Energy bounds for the spin-1 Heisenberg chain with bonds from the substitution A → AAB, B → BAA

An infinite chain has spins Sₙ of length 1 (ħ = 1). A bond of type A adds 0.5 Sₙ·Sₙ₊₁ to H, and one of type B adds Sₙ·Sₙ₊₁. The letters are those of the infinite word that A → AAB, B → BAA generates. Bound the ground-state energy per site, e.

Bounds are rounded outwards (lower ones down, upper ones up). Gaps come from the printed bounds.

The word begins AABAABBAAAABAABBAABAAAAB. The letter counts transform by [[2, 2], [1, 1]], with leading eigenvalue 3, so A and B have frequencies 2/3 and 1/3. Counting longer words in the substituted ones gives theirs likewise. Share each term equally among the windows of three spins that hold it. H is the sum of the windows' operators, so e is at least the mean of their lowest levels.

bonds | frequency | operator | lowest level
AA | 5/12 | 0.25 S₁·S₂ + 0.25 S₂·S₃ | −0.75
AB | 1/4 | 0.25 S₁·S₂ + 0.5 S₂·S₃ | −(2 + √7)/4 ≈ −1.16144
BA | 1/4 | 0.5 S₁·S₂ + 0.25 S₂·S₃ | −(2 + √7)/4 ≈ −1.16144
BB | 1/12 | 0.5 S₁·S₂ + 0.5 S₂·S₃ | −1.5

So e ≥ −1.0183.

On four spins equal shares give −1.0447. Shares may depend on the word, if they still add up along the chain. These optimized and rounded ones do better:

bonds | frequency | operator | lowest level
AAA | 1/6 | 0.1 S₁·S₂ + 0.3 S₂·S₃ + 0.1 S₃·S₄ | −0.7585
AAB | 1/4 | 0.1 S₁·S₂ + 0.1 S₂·S₃ | −0.3
ABA | 1/6 | 0.3 S₁·S₂ + S₂·S₃ + 0.3 S₃·S₄ | −2.4429
ABB | 1/12 | 0.3 S₁·S₂ + 0.7 S₂·S₃ + 0.3 S₃·S₄ | −1.9532
BAA | 1/4 | 0.1 S₂·S₃ + 0.1 S₃·S₄ | −0.3
BBA | 1/12 | 0.3 S₁·S₂ + 0.7 S₂·S₃ + 0.3 S₃·S₄ | −1.9532

So e ≥ −1.0091.

On five spins equal shares give −0.9871. These optimized and rounded ones do better:

bonds | frequency | operator | lowest level
AAAA | 1/12 | 0.05 S₁·S₂ + 0.2 S₂·S₃ + 0.2 S₃·S₄ + 0.05 S₄·S₅ | −0.7236
AAAB | 1/12 | 0.05 S₁·S₂ + 0.15 S₂·S₃ + 0.1 S₃·S₄ + 0.05 S₄·S₅ | −0.5066
AABA | 1/6 | 0.1 S₁·S₂ + 0.2 S₂·S₃ + 0.45 S₃·S₄ + 0.15 S₄·S₅ | −1.3183
AABB | 1/12 | 0.1 S₁·S₂ + 0.15 S₂·S₃ + 0.2 S₃·S₄ + 0.1 S₄·S₅ | −0.7927
ABAA | 1/6 | 0.15 S₁·S₂ + 0.45 S₂·S₃ + 0.2 S₃·S₄ + 0.1 S₄·S₅ | −1.3183
ABBA | 1/12 | 0.2 S₁·S₂ + 0.65 S₂·S₃ + 0.65 S₃·S₄ + 0.2 S₄·S₅ | −2.4522
BAAA | 1/12 | 0.05 S₁·S₂ + 0.1 S₂·S₃ + 0.15 S₃·S₄ + 0.05 S₄·S₅ | −0.5066
BAAB | 1/6 | 0.05 S₁·S₂ + 0.05 S₂·S₃ + 0.05 S₃·S₄ + 0.05 S₄·S₅ | −0.2915
BBAA | 1/12 | 0.1 S₁·S₂ + 0.2 S₂·S₃ + 0.15 S₃·S₄ + 0.1 S₄·S₅ | −0.7927

So e ≥ −0.9693.

From above, cut the chain into blocks in symmetrized ground states, so that cut bonds average to zero. For example, open blocks have ground energies −1.000 for A, −2.000 for B, −2.323 for AAA, −3.229 for AAB, −3.000 for ABA and −3.792 for ABB. Optimized cuts give e ≤ −0.666 for blocks of up to 2 spins, −0.828 for 4, −0.869 for 6, −0.881 for 8 and −0.892 for 10. With up to six, the main blocks are AAABA (25% of the spins), BAABB (25%) and BAABA (17%). After 6 substitutions A and B become blocks of 729 and 729 spins that tile the chain with the frequencies of A and B. On them, matrix-product states of bond dimension 16 have energies of at most −688.09 and −687.54, so the mean energy over the mean length gives e ≤ −0.943.

In the optimized lower bounds below, each window may pass to the next any operator on their common spins, which can beat the shares printed above. A gap is the distance to −0.943, as a fraction of |e| ≈ 0.943.

spins | words | equal shares | gap | optimized | gap | time
3 | 4 | −1.0183 | 8.0% | −1.0183 | 8.0% | 0.2 s
4 | 6 | −1.0447 | 11% | −1.008 | 6.9% | 0.5 s
5 | 9 | −0.9871 | 4.7% | −0.967 | 2.5% | 2 s
6 | 12 | −0.996 | 5.6% | −0.965 | 2.3% | 11 s

Hence −0.965 ≤ e ≤ −0.943. The lower bound comes from the optimized windows of six spins in this table, by a separate certificate that is not printed.